A waveguide of width 3 with one bulge

x | 0 | 2 | 8 | 10 | 12 | 13 | 19 | 20 | 22
ceiling | 3 | 1 | 1 | 1 | 4 | 4 | 5 | 3 | 1
floor | 0 | 0 | −1 | −1 | 0 | −1 | −1 | 0 | −2

Two hard walls run straight between these heights, and level beyond them. Bound the eigenvalues λₙ of −∇² below the continuum.

Bounds are rounded outwards (lower ones down, upper ones up), and all levels with the potential V are rounded down. Gaps and percentages come from the printed numbers.

The continuum's edge is π²/9 = 1.096623. A cross-section of width w costs at least V = π²/w², so the lowest level of −f″ + Vf is a lower bound. Trial states f(x) times the local transverse ground state instead see W = V + (π²(a² + ab + b²)/3 + (a − b)²/4)/w², where a and b are the floor's and ceiling's slopes. So every level of −f″ + Wf is an upper bound (Born–Huang).

x | w | a, b | Ww²
0 to 2 | 3 to 1 | 0, −1 | 4π²/3 + 1/4 = 13.41
2 to 8 | 1 to 2 | −1/6, 0 | 109π²/108 + 1/144 = 9.968
8 to 10 | 2 | 0, 0 | π² = 9.870
10 to 12 | 2 to 4 | 1/2, 3/2 | 25π²/12 + 1/4 = 20.81
12 to 13 | 4 to 5 | −1, 0 | 4π²/3 + 1/4 = 13.41
13 to 19 | 5 to 6 | 0, 1/6 | 109π²/108 + 1/144 = 9.968
19 to 20 | 6 to 3 | 1, −2 | 2π² + 9/4 = 21.99
20 to 22 | 3 | −1, −1 | 2π² = 19.74

At the energy edge − κ², the solution that decays on the left starts with f′/f = κ. By Sturm, a level lies lower exactly if f has a node or ends with f′/f < −κ. In unit steps, integrate with each step's least V at κ = 0.84, and with its largest W at κ = 0.77. The integration carries unrounded values.

to x | w there | least V | f′/f | largest W | f′/f
1 | 2 | 1.097 | 0.840 | 3.352 | 1.645
2 | 1 | 2.467 | 1.399 | 13.409 | 3.590
3 | 7/6 | 7.251 | 2.611 | 9.968 | 3.077
4 | 4/3 | 5.552 | 2.275 | 7.323 | 2.614
5 | 3/2 | 4.386 | 2.004 | 5.607 | 2.263
6 | 5/3 | 3.553 | 1.784 | 4.430 | 1.987
7 | 11/6 | 2.936 | 1.603 | 3.588 | 1.763
8 | 2 | 2.467 | 1.450 | 2.966 | 1.577
9 | 2 | 2.467 | 1.441 | 2.467 | 1.411
10 | 2 | 2.467 | 1.441 | 2.467 | 1.402
11 | 3 | 1.097 | 0.927 | 5.203 | 2.156
12 | 4 | 0.617 | 0.610 | 2.312 | 1.388
13 | 5 | 0.395 | 0.382 | 0.838 | 0.750
14 | 31/6 | 0.370 | 0.260 | 0.399 | 0.361
15 | 16/3 | 0.347 | 0.170 | 0.373 | 0.163
16 | 11/2 | 0.326 | 0.089 | 0.350 | 0.001
17 | 17/3 | 0.307 | 0.002 | 0.330 | −0.184
18 | 35/6 | 0.290 | −0.102 | 0.310 | −0.486
19 | 6 | 0.274 | −0.250 | 0.293 | −1.495
20 | 3 | 0.274 | −0.502 | 2.443 | −5.2
21 | 3 | 1.097 | 0.125 | 2.193 | node
22 | 3 | 1.097 | 0.636 | 2.193 | –

The first ends above −0.84 with no node, so no level is below 0.3910. The second has a node, so λ₁ ≤ 0.5038. These and finer steps give these levels, where with V only the first is a bound:

step | levels with V | with W
1 | 0.4051, 0.6606, 1.0218 | 0.5014, 0.9568
1/4 | 0.4221, 0.7022, 1.0779 | 0.4724, 0.8712
1/32 | 0.4282, 0.7176, 1.09348 | 0.4659, 0.8529

Cutting off a lead 1.5 widths down with a Robin wall of coefficient κ leaves a tail that costs at least its threshold minus κ². So λₙ is at least the smaller of that and the cut region's n-th level, which finite elements bound by Lehmann–Goerisch. The same functions, with tails that decay at the rate κ, give upper bounds. Binding is the edge minus the upper bound.

n | κ | lower | upper | binding/edge | gap/binding
1 | 0.8015 | 0.454011 | 0.454012 | 58.6% | 0.00016%
2 | 0.5379 | 0.807183 | 0.807186 | 26.4% | 0.0010%

Neumann cuts at x = 0 and 22 leave level 3 at or above 1.321, so exactly two levels lie below the edge. Of the binding energies of the first two, in steps of 1/32, V gives 104% and 131%, and W gives 98% and 84%. The stepped V also has one spurious level.